One- and two-photon Jaynes–Cummings model with a Kerr term: bounds on ⟨a†²a²⟩

A doublet (σz = ±1, σ₊ = σ₋† = |↑⟩⟨↓|) couples to an untruncated oscillator a. In units of a's quantum,
H = a†a + 0.5σz + 0.5a†²a² + 0.3(a²σ₊ + a†²σ₋) + 1.5(aσ₊ + a†σ₋).
Enclose ⟨a†²a²⟩ in the lowest of the states that H connects to |1,↓⟩ (one quantum).

Bounds are rounded outwards (lower ones down, upper ones up), and pivots are rounded down. Widths come from the printed numbers.

a²σ₊ annihilates |1,↓⟩, and aσ₊ and a†²σ₋ alternately generate |1,↓⟩, |0,↑⟩, |2,↓⟩, |1,↑⟩, |3,↓⟩, …. In this chain d(n) = ⟨n|H|n⟩ and β(n) = ⟨n−1|H|n⟩², counting sites from 0.
|j+1,↓⟩: d(2j) = (j+1) − 0.5 + 0.5j(j+1) = 0.5j² + 1.5j + 0.5, β(2j) = 0.09j(j+1).
|j,↑⟩: d(2j+1) = 0.5j² + 0.5j + 0.5, β(2j+1) = 2.25(j+1).
Thus d = 0.5, 0.5, 2.5, 1.5, 5.5, 3.5, 9.5, 6.5, … and β = 0, 2.25, 0.18, 4.5, 0.54, 6.75, 1.08, 9, ….

The lowest state is a trial state for H + εa†²a², whose lowest level therefore obeys E(ε) ≤ E(0) + ε⟨a†²a²⟩. So E(0) is needed from above, and E(±ε) from below. The state ψ = (97, −100, 25, −21, 3, −2) has Σψ² = 20488 and Σdψ² = 4704.5 + 5000 + 1562.5 + 661.5 + 49.5 + 14 = 11992, and the links subtract 2(9700√2.25 + 2500√0.18 + 525√4.5 + 63√0.54 + 6√6.75) ≥ 33572.4, so ⟨H⟩ ≤ (11992 − 33572.4)/20488 ≤ −1.0533. Its own value of a†²a², (1250 + 54 + 8)/20488 ≈ 0.0640, is no bound.

For ε = 0.05, d(2j) = 0.55j² + 1.55j + 0.5 and d(2j+1) = 0.55j² + 0.45j + 0.5. For any weight q > 0, a link can lower the energy by at most qψ(n)² + (β/q)ψ(n−1)², by a completed square. So H ≥ diag R, with R(n) = d(n) − q(n) − β(n+1)/q(n+1) and q(0) = 0. The weights q(2j) = j+1 and q(2j+1) = j+1 give, for n ≥ 1,
R(2j) = 0.55j² + 1.55j + 0.5 − (j+1) − 2.25 = 0.55j² + 0.55j − 2.75,
R(2j+1) = 0.55j² + 0.45j + 0.5 − (j+1) − 0.09(j+1) = 0.55j² − 0.64j − 0.59.
Beyond site 5, R(n) ≥ R(7) = 2.44 ≥ x = −1.0506, so there the pivots of H − x, eliminated inwards by p(n) = d(n) − x − β(n+1)/p(n+1), are at least q(n). From q(6) = 4, rounding down:
p(5): 4.6506 − 1.08/4 → 4.3806
p(4): 6.8506 − 6.75/4.3806 → 5.3097
p(3): 2.5506 − 0.54/5.3097 → 2.4488
p(2): 3.6506 − 4.5/2.4488 → 1.8129
p(1): 1.5506 − 0.18/1.8129 → 1.4513
p(0): 1.5506 − 2.25/1.4513 → 0.0002
All are positive, so E(0.05) ≥ −1.0506.

For ε = −0.05, d(2j) = 0.45j² + 1.45j + 0.5 and d(2j+1) = 0.45j² + 0.55j + 0.5. The same q gives R(2j) = 0.45j² + 0.45j − 2.75 and R(2j+1) = 0.45j² − 0.54j − 0.59. Beyond site 5, R(n) ≥ R(7) = 1.84 ≥ x = −1.0569, and from q(6) = 4:
p(5): 4.4569 − 1.08/4 → 4.1869
p(4): 6.2569 − 6.75/4.1869 → 4.6447
p(3): 2.5569 − 0.54/4.6447 → 2.4406
p(2): 3.4569 − 4.5/2.4406 → 1.613
p(1): 1.5569 − 0.18/1.613 → 1.4453
p(0): 1.5569 − 2.25/1.4453 → 0.0001
So E(−0.05) ≥ −1.0569.

Hence ⟨a†²a²⟩ ≥ (−1.0506 + 1.0533)/0.05 = 0.054 and ⟨a†²a²⟩ ≤ (−1.0533 + 1.0569)/0.05 = 0.072. With more digits in the energies, and ⟨a†²a²⟩ ≈ 0.0633 as the scale:
last site kept | ε | lower | upper | width/⟨a†²a²⟩
2 | ±0.1 | −0.36 | 0.56 | 15
2 | ±0.01 | −4.30 | 4.51 | 139
2 | ±0.001 | −43.9 | 44.2 | 1392
5 | ±0.1 | 0.056 | 0.073 | 0.27
5 | ±0.01 | 0.058 | 0.069 | 0.17
5 | ±0.001 | 0.018 | 0.109 | 1.4
9 | ±0.1 | 0.056 | 0.072 | 0.25
9 | ±0.01 | 0.0625 | 0.0641 | 0.025
9 | ±0.001 | 0.06322 | 0.06338 | 0.0025

The curvature −E″(0) ≈ 0.15 adds about 0.15|ε| to the width at small ε, while errors in the energies are divided by |ε|. From the row with last site 9 and ε = ±0.001, 0.06322 ≤ ⟨a†²a²⟩ ≤ 0.06338.